The ground-state spin of Mn₁₀ as a 10-site fragment of the honeycomb lattice

Sites 1, 7 are Mn⁴⁺ (s = 3/2); sites 2, 3, 5, 6, 8, 10 are Mn³⁺ (s = 2); sites 4, 9 are Mn²⁺ (s = 5/2). H = Σ J Sᵢ·Sⱼ over 10 bonds (model values, cm⁻¹):
J = 12 on 2–3, 3–6, 5–8, 8–10
J = −8 on 2–5
J = 4 on 1–4, 4–5, 4–7
J = 2 on 6–9, 8–9
Without diagonalizing, which total spin from 0 to 20 has the least energy E(S)? M is the total Sᶻ.

Bounds are rounded outwards (lower ones down, upper ones up). Differences and the percentage come from the printed bounds.

Lieb–Mattis fails on the loop 2–3–6–9–8–5–2, with its 5 antiferromagnetic bonds. A best collinear state turns 3, 4, 8 down and frustrates 6–9, for an energy −294 + 2×10 = −274 and |M| = 7. Others tie with it at |M| = 2.

S(A) sums the spins on the sites A, and a ⊗ b → c gives the sizes of two spins and of their sum. In a coupled state Sᵢ acts as gᵢS(A) (projection theorem), with g = 1 at first. Joining A to B adds the energy K times the product S(A)·S(B), where K = Σ J gᵢgⱼ over the bonds between them:
  Align S(1,7) to 3: g = 1/2.
  Align S(2,6) to 4: g = 1/2.
  Align S(5,10) to 4: g = 1/2.
  S(2,6) with S₃, 4 ⊗ 2 → 2: product (6 − 20 − 6)/2 = −10, K = 2×12×(1/2) = 12, energy −120; g scales by (20 − 10)/6 = 5/3 and −2/3.
  S(5,10) with S₈, 4 ⊗ 2 → 2: product (6 − 20 − 6)/2 = −10, K = 2×12×(1/2) = 12, energy −120; g scales by (20 − 10)/6 = 5/3 and −2/3.
  S(1,7) with S(5,8,10), 3 ⊗ 2 → 5: product (30 − 12 − 6)/2 = 6, K = 0, energy 0; g scales by (12 + 6)/30 = 3/5 and 2/5.
  S(1,5,7,8,10) with S₄, 5 ⊗ 5/2 → 5/2: product (8.75 − 30 − 8.75)/2 = −15, K = 2×4×(3/10) + 4×(1/3) = 56/15, energy −56; g scales by (30 − 15)/8.75 = 12/7 and −5/7.
  S(1,4,5,7,8,10) with S(2,3,6), 5/2 ⊗ 2 → 9/2: product (24.75 − 8.75 − 6)/2 = 5, K = −8×(4/7)×(5/6) = −80/21, energy −400/21; g scales by (8.75 + 5)/24.75 = 5/9 and 4/9.
  S(1…8,10) with S₉, 9/2 ⊗ 5/2 → 2: product (6 − 24.75 − 8.75)/2 = −13.75, K = 2×(10/27) + 2×(−16/63) = 44/189, energy −605/189.
So min E ≤ −2×120 − 56 − 400/21 − 605/189 < −318.24, with S = 2. A matrix-product state certifies E(5) ≤ −328.43. Any sector with a lower bound above that is out.

Split H − 14M into solvable pieces, whose minima add up to a lower bound. M′ is a piece's own M:
  3.5 S₂·S₃ − 7M′ is least at 2 ⊗ 2 → 1: 3.5×(−5) − 7×1 = −24.5
  −8 S₂·S₅ is least at 2 ⊗ 2 → 4: 8×(−4) = −32
  3.5 S₃·S₆ is least at 2 ⊗ 2 → 0: 3.5×(−6) = −21
  2 S₆·S₉ − 7M′ is least at 2 ⊗ 5/2 → 5/2: 2×(−3) − 7×(5/2) = −23.5
  8.5 S₃·S(2,6) − 7M′ is least at 2 ⊗ 4 → 2: 8.5×(−10) − 7×2 = −99
  2 S₄·S(1,7) − 7M′ is least at 5/2 ⊗ 3 → 5/2: 2×(−6) − 7×(5/2) = −29.5
  2 S₄·S(1,5,7) − 7M′ is least at 5/2 ⊗ 5 → 5/2: 2×(−15) − 7×(5/2) = −47.5
  2 S₅·S(4,8) is least at 2 ⊗ 9/2 → 5/2: 2×(−11) = −22
  10 S₈·S(5,10) − 7M′ is least at 2 ⊗ 4 → 2: 10×(−10) − 7×2 = −114
  2 S₈·S(9,10) − 7M′ is least at 2 ⊗ 9/2 → 5/2: 2×(−11) − 7×(5/2) = −39.5
Bonds in several pieces get their full J: 2×2 = 4 on 1–4, 4–5; 8.5 + 3.5 = 12 on 2–3, 3–6; 10 + 2 = 12 on 5–8, 8–10. The pieces' fields total 2×7 = 14 on every site. The sum is −24.5 − 32 − 21 − 23.5 − 99 − 29.5 − 47.5 − 22 − 114 − 39.5 = −452.5, so at M = S, E(S) ≥ −452.5 + 14S. That reaches −328.43 at S ≈ 8.86, and excludes S ≥ 9.

A moment bound minimizes ⟨H⟩ requiring only ⟨O†O⟩ ≥ 0 for spin polynomials O of a given degree (at degree 3, scalars and vectors on connected sites), and that S² acts as S(S+1) in the moments used. Optimality adds two facts about a sector's lowest state: ⟨[H, Sᵢ·Sⱼ×Sₖ]⟩ = 0, and ⟨[O, [H, O]]⟩ ≥ 0 for O = Σ c Sᵢ·Sⱼ. Certified bounds on E(S) (costs are for S = 5), with a dash where one wasn't run:
S | multiplets | degree 1 (37 moments, <0.1 s) ≥ | degree 2 (776, 0.6 s) ≥ | + optimality (776, 1 s) ≥ | + degree 3 (1783, 4 s) ≥ | trial ≤
0 | 17,740 | −387.79 | −314.08 | – | – | –
1 | 50,945 | −399.62 | −320.82 | – | – | –
2 | 77,785 | −407.73 | −326.94 | – | – | −318.24
3 | 95,425 | −412.43 | −328.54 | −328.21 | – | –
4 | 102,751 | −414.75 | −329.66 | −329.29 | −328.44 | −328.22
5 | 100,409 | −416.40 | −329.83 | −329.46 | −328.64 | −328.43
6 | 90,445 | −417.01 | −328.25 | −327.90 | −327.19 | −327.03
7 | 75,685 | −415.97 | −323.88 | – | – | –
8 | 59,053 | −412.44 | −310.66 | – | – | –
The spins not listed are already excluded.

Degree 1 removes none; degree 2 removes S = 0, 1, 2, 6, 7 and 8; optimality removes S = 3; degree 3 removes none. E(5) is enclosed to 0.21 cm⁻¹ (0.064% of 328.43). The bounds don't decide between S = 4 and 5. The trial energy for S = 4 is 0.21 cm⁻¹ above that for 5, and E(4) is enclosed to 0.22. The collinear 2 and 7 are ruled out.

Uncertified mean ⟨Sᶻᵢ⟩ at M = S = 5 in the last relaxation (trial state in brackets): 1.25 (1.25) on {1,7}, 1.34 (1.34) on {2}, −0.90 (−0.90) on {3}, −1.85 (−1.85) on {4}, 1.61 (1.61) on {5}, 0.74 (0.75) on {6}, −1.47 (−1.47) on {8}, 1.37 (1.36) on {9}, 1.66 (1.66) on {10}.